Stability against breakup of charges (+2, +2, −1, −2) of masses (5, 5, 5, 1)

Four point charges move in continuous three-dimensional space, with H = Σ pᵢ²/2mᵢ + Σᵢ<ⱼ qᵢqⱼ/rᵢⱼ and ħ = 1. Particles 1 to 4 have charges +2, +2, −1, −2 and masses 5, 5, 5, 1. E is the bottom of the spectrum, at zero total momentum, with identical particles symmetric in space. Labels such as 13 name groups of particles. Is there a bound state, and by how much?

All bounds are rounded outwards (lower ones down, upper ones up), with T and the required −V rounded up. Percentages come from the printed numbers and, except the first trial function's, are rounded down.

By the HVZ theorem the continuum starts at the lowest breakup into two fragments. A trial energy proves binding only against lower bounds on those. A fragment with no attraction counts as 0, and a pair with attraction −g/r and ν = 1/mᵢ + 1/mⱼ has −g²/(2ν). Triples are bounded below by a verified local energy (Barta) or by their pairs. Upper bounds come from Gaussians or from their own breakups. Rounded outwards:
13, 23: g = 2, ν = 0.4, energy −5
14, 24: g = 4, ν = 1.2, energy [−6.6667, −6.6666]
123: [−5.0083, −5.0000], not shown to be below its pair 13
124: [−7.2395, −7.2124], at least 8.1% below its pair 14
134, 234: [−7.4840, −7.4618], at least 11% below its pair 14

The breakups, up to symmetry, are:
fragments | their charges | energy
13 + 24 | +1, 0 | [−11.6667, −11.6666]
134 + 2 | −1, +2 | [−7.4840, −7.4618]
124 + 3 | +2, −1 | [−7.2395, −7.2124]
123 + 4 | +3, −2 | [−5.0083, −5.0000]
12 + 34 | +4, −3 | 0
The lowest is 13 + 24.

A first trial function is exp(−Σ aᵢⱼrᵢⱼ²), with a₁₃ = a₂₃ = 2.2, a₁₄ = a₂₄ = 1.6 and the rest zero. Its kinetic energy is (3/2)Σaν ≈ (3/2)(2 × 2.2 × 0.4 + 2 × 1.6 × 1.2) ≈ 8.40. Each ⟨1/r⟩ is √(8/(πΩ)), where Ω is the pair's resistance in a network of conductances aᵢⱼ: Ω₁₂ = 0.5263, Ω₁₃ = Ω₂₃ = 0.3589, Ω₁₄ = Ω₂₄ = 0.4441, Ω₃₄ = 0.5398. The potential energy is 4 × 2.200 − 4 × 2.664 − 8 × 2.395 + 2 × 2.172 ≈ −16.67. The total, about −8.27, is 29% short of −11.6667.

Sums of such Gaussians, symmetrized and with every aᵢⱼ locally optimized as a random search adds terms, under a growing cap on their widths, give in ball arithmetic the upper bounds U. Margins are relative, and rounded down.
Gaussians | U | margin below −11.6667 | seconds
1 | −9.88 | −15.4% | 0.06
3 | −11.28 | −3.32% | 0.2
8 | −11.62 | −0.401% | 0.7
20 | −12.0161 | 2.99% | 1.5
60 | −12.0573 | 3.34% | 3.3
200 | −12.0605 | 3.37% | 15

U first passes −11.6667 with 20 Gaussians. The system is bound, by at least 0.393. A separate splitting of H into triples gives E ≥ −13.572, so the binding energy is at most 1.91.

In the last trial state (⟨1/r⟩ is rounded so as to raise the energy, and ⟨r⟩ is uncertified):
pairs | qᵢqⱼ | ⟨1/r⟩ | ⟨r⟩ | ⟨r⟩ of the pair alone
12 | +4 | 1.6533 | 0.751 | –
13, 23 | −2 | 3.3292 | 0.520 | 0.300
14, 24 | −4 | 2.6367 | 0.597 | 0.450
34 | +2 | 1.8384 | 0.742 | –
Its potential energy is thus V ≤ −24.120, and its kinetic energy is found to be T ≤ 9.1677/m₁ + 9.1677/m₂ + 11.551/m₃ + 6.0834/m₄. For other masses the same state, best dilated, gives E ≤ −V²/(4T). That proves binding if it's below each breakup whose fragments don't have opposite charges, since a 1/r tail binds any that do. For example:
change | T | E ≤ | those breakups ≥ | verdict
m₁ × 0.8 | 12.520 | −11.616 | −11.400 (14 + 23) | bound
m₁ × 1.25 | 11.694 | −12.437 | −12.223 (13 + 24) | bound
m₃ × 0.8 | 12.639 | −11.507 | −11.112 (13 + 24) | bound
m₃ × 1.25 | 11.599 | −12.539 | −12.223 (13 + 24) | bound
m₄ × 0.8 | 13.582 | −10.708 | −10.518 (13 + 24) | bound
m₄ × 1.25 | 10.844 | −13.412 | −13.000 (13 + 24) | bound
m₁ and m₂ × 0.8 | 12.978 | −11.206 | −10.845 (13 + 24) | bound
m₁ and m₂ × 1.25 | 11.328 | −12.839 | −12.453 (13 + 24) | bound
At the original masses it's enough that −V ≥ 23.725 > √(4 × 12.061 × 11.6667). The repulsions add up to at most 10.29 and can only raise thresholds, so they could all be 3.8% stronger.

Suppose that only one level of the trial state's symmetry lay below ρ = −11.6667, which isn't proved. With the state's variance of 3.01 and ρ − U ≥ 0.393, Temple's inequality would give E ≥ −12.06058 − 3.01/0.393 ≥ −19.72, no better than −13.572. A further calculation, which weights the residual by the inverse kinetic energy (Lehmann and Goerisch), would give −12.06837. Without the hypothesis, this shows only that some level lies between that value and ρ.